Band bottom of a hexagonal array of dots and antidots with space group P312

A particle in the infinite continuum has H = −∇²/(4π²) + V. The cell is spanned by two unit vectors 120° apart and a perpendicular one of length 1. With centres in fractional coordinates, V = −2.5 in balls of radius 0.16 centred at (1/3, 2/3, 0.2) and (1/3, 2/3, 0.8); V = 2.5 in balls of radius 0.08 centred at (0, 0.3, 0.7), (0, 0.7, 0.3), (0.3, 0, 0.7), (0.3, 0.3, 0.3), (0.7, 0, 0.3) and (0.7, 0.7, 0.7); and V = 0 elsewhere. Bound its least energy E₀.

Bounds are rounded outwards (lower ones down, upper ones up), and each term in a sum's upper bound is rounded up. Percentage widths come from the printed numbers.

The balls fill f = 2×(4π/3)×0.16³/(√3/2) ≈ 0.039623 and 6×(4π/3)×0.08³/(√3/2) ≈ 0.01486 of the cell. So ⟨V⟩ ≈ −0.06191, its variance is σ² ≈ 0.3367, and −2.5 ≤ E₀ ≤ −0.061. Wave vectors are listed in the reciprocal basis, so exp(2πi G·r) is periodic for integers G = (h, j, l), and |G|² = (4/3)[h² + hj + j² + 0.75l²]. The ground state is periodic, and every wave but the constant has kinetic energy t = |G|² ≥ 1. Temple's bound fails, since 1 − 2.5 doesn't exceed ⟨V⟩. Capping all those t at 1 lowers H to 1 + V minus the projector on the constant. So E is a lower bound if 1 + V − E is positive, with harmonic mean at least 1. At E = −1.564 that mean is 1/(0.039623/0.064 + 0.01486/5.064 + 0.945517/2.564) ≈ 1.0093.

The Fourier coefficients are V(G) = Σ V f F S, where F = 3(sin x − x cos x)/x³ at x = 2π|G| × radius, and S is the mean of exp(−2πi G·r) over the centres. Let w sum |V(G)|² over a set of equivalent G, so that by Parseval the w total σ². Off the constant, H ≥ t − 2.5, so by the Schur complement any E below −1.5 with Σ w/(t − 2.5 − E) ≤ ⟨V⟩ − E is a lower bound. Try E = −1.503, with F and w calculated from unrounded values:

G | count | t | x | F | S | w | w/(t − 0.997) ≤
(0, 0, 1) | 2 | 1 | 1.01, 0.50 | 0.903, 0.975 | 0.309, −0.309 | 0.0030137 | 1.0046
(1, 0, 0) | 6 | 4/3 | 1.16, 0.58 | 0.872, 0.967 | −0.5 − 0.866i, 0.127 | 0.04722 | 0.1404
(1, 0, 1) | 12 | 7/3 | 1.54, 0.77 | 0.783, 0.942 | −0.155 − 0.268i, −0.039 | 0.00652 | 0.0049
(1, 1, 0) | 6 | 4 | 2.01, 1.01 | 0.650, 0.903 | 1, −0.476 | 0.03872 | 0.0129
(0, 0, 2) | 2 | 4 | 2.01, 1.01 | 0.650, 0.903 | −0.809, −0.809 | 0.00125 | 0.0005
(2, −1, 1) | 6 | 5 | 2.25, 1.12 | 0.578, 0.879 | 0.309, −0.642 | 0.00897 | 0.0023
(1, 1, 1) | 6 | 5 | 2.25, 1.12 | 0.578, 0.879 | 0.309, 0.936 | 0.000998 | 0.0003
(2, 0, 0) | 6 | 16/3 | 2.32, 1.16 | 0.555, 0.872 | −0.5 + 0.866i, −0.206 | 0.0162 | 0.0038
(1, 0, 2) | 12 | 16/3 | 2.32, 1.16 | 0.555, 0.872 | 0.405 + 0.701i, −0.103 | 0.02565 | 0.0060

The remaining 0.1882, or 56% of σ², has t ≥ 19/3 and adds at most 0.0353. The total, 1.2110, is under ⟨V⟩ − E ≥ 1.4410, so E₀ ≥ −1.503, which beats −1.564.

Now keep all waves below t = Λ, and write [g] for a function's matrix in them. Schur's bound subtracts ([V²] − [V]²)/(Λ − 2.5 − E) from [V]. Capping the kinetic energy at Λ replaces [V] by [1/(Λ + V − E)]⁻¹ − Λ + E, since a positive g is at least [1/g]⁻¹. Either way, E is a lower bound if t plus that matrix has no eigenvalue below E.

waves | Λ | Ritz (upper) | Schur | capped | width/(⟨V⟩ − E₀) | time
1 | 1 | −0.06 | −1.71 | −1.57 | 1060% | 4 ms
21 | 4 | −0.12 | −0.46 | −0.36 | 169% | 5 ms
59 | 19/3 | −0.171 | −0.298 | −0.261 | 63% | 13 ms
145 | 12 | −0.196 | −0.227 | −0.222 | 18% | 52 ms
405 | 25 | −0.2022 | −0.2110 | −0.2105 | 5.8% | 0.6 s
1057 | 44 | −0.2043 | −0.2075 | −0.2074 | 2.2% | 12 s

So −0.2074 ≤ E₀ ≤ −0.2043. The table's percentages take ⟨V⟩ − E₀ as 0.14239. From 145 waves on, the width falls about as Λ^−1.6. The Ritz state has kinetic energy 0.26, and 19% and 0.75% of its weight in the two sets of balls, which fill 4.0% and 1.5%.

Second-order perturbation theory has Σw/t ≈ 0.0030 + 0.0354 + 0.0028 + 0.0097 + 0.0003 + 0.0018 + 0.0002 + 0.0030 + 0.0048, plus at most 0.0298. Its energy, in [−0.153, −0.122], is provably too high.

At other strengths:

V scaled by | ⟨V⟩ | capped, one wave | E₀ from 405 waves
−1 | 0.062 | −1.525 | [0.0116, 0.0155]
0.25 | −0.015 | −0.053 | [−0.0208, −0.0205]
1 | −0.062 | −1.564 | [−0.2105, −0.2022]
4 | −0.248 | −9.044 | [−4.91, −4.70]